Lowest level of a quantum-well structure with 450 meV barriers

In this cross-section the outer rectangles reach to infinity. The inner columns are 8, 3 and 3 nm wide, and the inner rows, from the top, 4, 5 and 6 nm high.

  1    2    3    4    5
  6   [7]  [8]  [9]  10
[11] [12] [13] [14]  15
 16   17  [18]  19   20
 21   22   23   24   25

Brackets mark the well material, with V = 0 and effective mass m = 0.025. Elsewhere V = 450 meV and m = 0.067. Bound the lowest level E of −∇·c∇ + V in the plane, where c = (38.1/m) meV·nm², and its binding energy below the continuum of the quantum wells. Where is the coarse lower bound's slack?

Bounds, including those on the binding energy, are rounded outwards (lower ones down, upper ones up). Gaps and binding energies come from the printed bounds.

In meV and nm, c = 1524 in the well and 568.7 outside. Motion along any one column or row costs at least that line's one-dimensional lowest level ε.

line | well widths | ε ≥
column 1, 6, 11, 16, 21 | 5 nm | 136.2
column 2, 7, 12, 17, 22 | 9 nm | 69.4
column 3, 8, 13, 18, 23 | 15 nm | 34.5
column 4, 9, 14, 19, 24 | 9 nm | 69.4
column 5, 10, 15, 20, 25 | no well | 450
row 1, 2, 3, 4, 5 | no well | 450
row 6, 7, 8, 9, 10 | 14 nm | 38.2
row 11, 12, 13, 14, 15 | unbounded | 0
row 16, 17, 18, 19, 20 | 3 nm | 216.4
row 21, 22, 23, 24, 25 | no well | 450

The outermost lines put the continuum's edge between 136.249 and 136.250. With ε as the potential along the other axis, and the smaller c throughout, the adiabatic bound is E ≥ 76.6 by columns and 52.1 by rows. Hard walls around a 14×9 nm rectangle give E ≤ 1524×277π²/15876 ≤ 262.5, too high to show binding.

Hersch's method gives each shared border its own number p, and adds p∫ψ² over that border to the energy on one side and −p∫ψ² on the other, which changes nothing in total. Each rectangle then separates into intervals with these Robin coefficients at their ends (c∂ψ/∂n + pψ = 0), and E is at least the lowest rectangle's level. The table gives each interval's two coefficients and its ground state, with rounded constants and coordinates measured within the rectangle, and adds up the exact levels, each rounded down.

rectangle | x ends: ground state | y ends: ground state | level ≥
1 | (open, −370): exp(0.651x) | (−255, open): exp(−0.448y) | 450 − 240.8 − 114.4 = 94.8
2 | (370, 40): sin(0.201x + 0.30) | (−460, open): exp(−0.809y) | 450 + 22.9 − 372.2 = 100.7
3 | (−40, 60): sin(0.0645(3−x) + 0.55) | (−450, open): exp(−0.791y) | 450 + 2.3 − 356.2 = 96.1
4 | (−60, 330): sin(0.255(3−x) + 0.41) | (−470, open): exp(−0.827y) | 450 + 36.9 − 388.5 = 98.4
5 | (−330, open): exp(−0.580x) | (−305, open): exp(−0.536y) | 450 − 191.6 − 163.6 = 94.8
6 | (open, −310): exp(0.545x) | (−320, 255): cosh(0.564(4−y) + 1.1) | 450 − 169.0 − 181.0 = 100.0
7 | (310, 55): cos(0.148x − 0.94) | (−55, 460): cos(0.201y + 0.18) | 33.2 + 61.7 = 94.9
8 | (−55, 180): cos(0.146x + 0.24) | (−50, 450): cos(0.202y + 0.16) | 32.4 + 62.3 = 94.7
9 | (−180, 465): sin(0.149(3−x) + 0.45) | (−60, 470): sin(0.200(4−y) + 0.58) | 33.6 + 61.0 = 94.6
10 | (−465, open): exp(−0.818x) | (−35, 305): sin(0.226(4−y) + 0.40) | 450 − 380.3 + 29.1 = 98.8
11 | (open, −210): exp(0.138x) | (445, 320): cos(0.286y − 0.80) | −29.0 + 124.5 = 95.5
12 | (210, 35): cos(0.126x − 0.83) | (420, 55): cos(0.215y − 0.91) | 24.2 + 70.4 = 94.6
13 | (−35, 180): cos(0.163x + 0.14) | (290, 50): cos(0.191y − 0.78) | 40.3 + 55.5 = 95.8
14 | (−180, 475): sin(0.152(3−x) + 0.45) | (305, 60): cos(0.198y − 0.79) | 35.3 + 59.5 = 94.8
15 | (−475, open): exp(−0.835x) | (330, 35): sin(0.271y + 0.44) | 450 − 396.8 + 41.8 = 95.0
16 | (open, −20): exp(0.0352x) | (445, −445): exp(0.783y) | 450 − 0.8 − 348.3 = 100.9
17 | (20, −150): cosh(0.269x + 0.13) | (80, −420): cosh(0.739y + 0.19) | 450 − 41.3 − 310.4 = 98.3
18 | (150, 325): cos(0.306x − 0.31) | (560, −290): sinh(0.174y + 0.52) | 143.0 − 46.3 = 96.7
19 | (−325, 305): cosh(0.573(3−x) + 1.7) | (135, −305): cosh(0.537y + 0.47) | 450 − 186.6 − 164.0 = 99.4
20 | (−305, open): exp(−0.536x) | (205, −330): cosh(0.581y + 0.73) | 450 − 163.6 − 191.7 = 94.7
21 | (open, 0): 1 | (open, −445): exp(0.783y) | 450 − 348.3 = 101.7
22 | (0, −440): cosh(0.774x) | (open, −80): exp(0.141y) | 450 − 340.5 − 11.3 = 98.2
23 | (440, 425): cos(0.601x − 0.91) | (open, −560): exp(0.985y) | 450 + 205.5 − 551.5 = 104.0
24 | (−425, 400): cosh(0.748(3−x) + 1.7) | (open, −135): exp(0.237y) | 450 − 318.1 − 32.1 = 99.8
25 | (−400, open): exp(−0.703x) | (open, −205): exp(0.360y) | 450 − 281.4 − 74.0 = 94.6

Hence E ≥ 94.6, set by rectangles 9, 12 and 25. Subdividing tightens this. Each row below uses the optimal p on its grid for the lower bound, and Rayleigh–Ritz with piecewise biquadratic functions for the upper one. Those end in exponential tails.

parts per inner side | per open side | numbers p | lower | upper | gap/binding | time
1 | 1 | 40 | 95.3 | 102.5 | 19% | 9 ms
2 | 2 | 180 | 97.04 | 98.40 | 3.5% | 30 ms
4 | 4 | 760 | 97.58 | 97.93 | 0.91% | 90 ms
8 | 8 | 3120 | 97.768 | 97.856 | 0.23% | 0.4 s
16 | 17 | 13284 | 97.824 | 97.848 | 0.062% | 2.6 s

It binds by 38.401 to 38.426 meV (the table divides by the first), where the adiabatic bound allows 59.7 and the certificate 41.7.

With undivided rectangles, the best p makes all 25 levels equal, and their Lagrange multipliers act as probabilities. On the best trial state the 25 inequalities have a total slack of 97.848 − 95.3 ≈ 2.5. The shares, uncertified, are:

rectangle | multiplier | trial probability | slack
12 | 31.3% | 31.9% | 3.2%
7 | 21.1% | 21.3% | 4.4%
13 | 11.9% | 12.2% | 1.6%
8 | 7.8% | 8.2% | 0.1%
11 | 7.6% | 6.3% | 6.8%
14 | 5.9% | 6.0% | 2.1%
9 | 3.8% | 4.0% | 0.2%
18 | 3.0% | 2.3% | 10.2%
17 | 2.0% | 2.2% | 26.0%
2 | 1.5% | 1.5% | 1.1%
6 | 1.0% | 1.1% | 30.2%
19 | 0.6% | 0.6% | 9.9%
3 | 0.6% | 0.6% | 0.1%
15 | 0.6% | 0.6% | 0.5%
16 | 0.6% | 0.5% | 1.2%
1 | <0.1% | <0.1% | 0.7%
the other nine together | 0.7% | 0.7% | 1.7%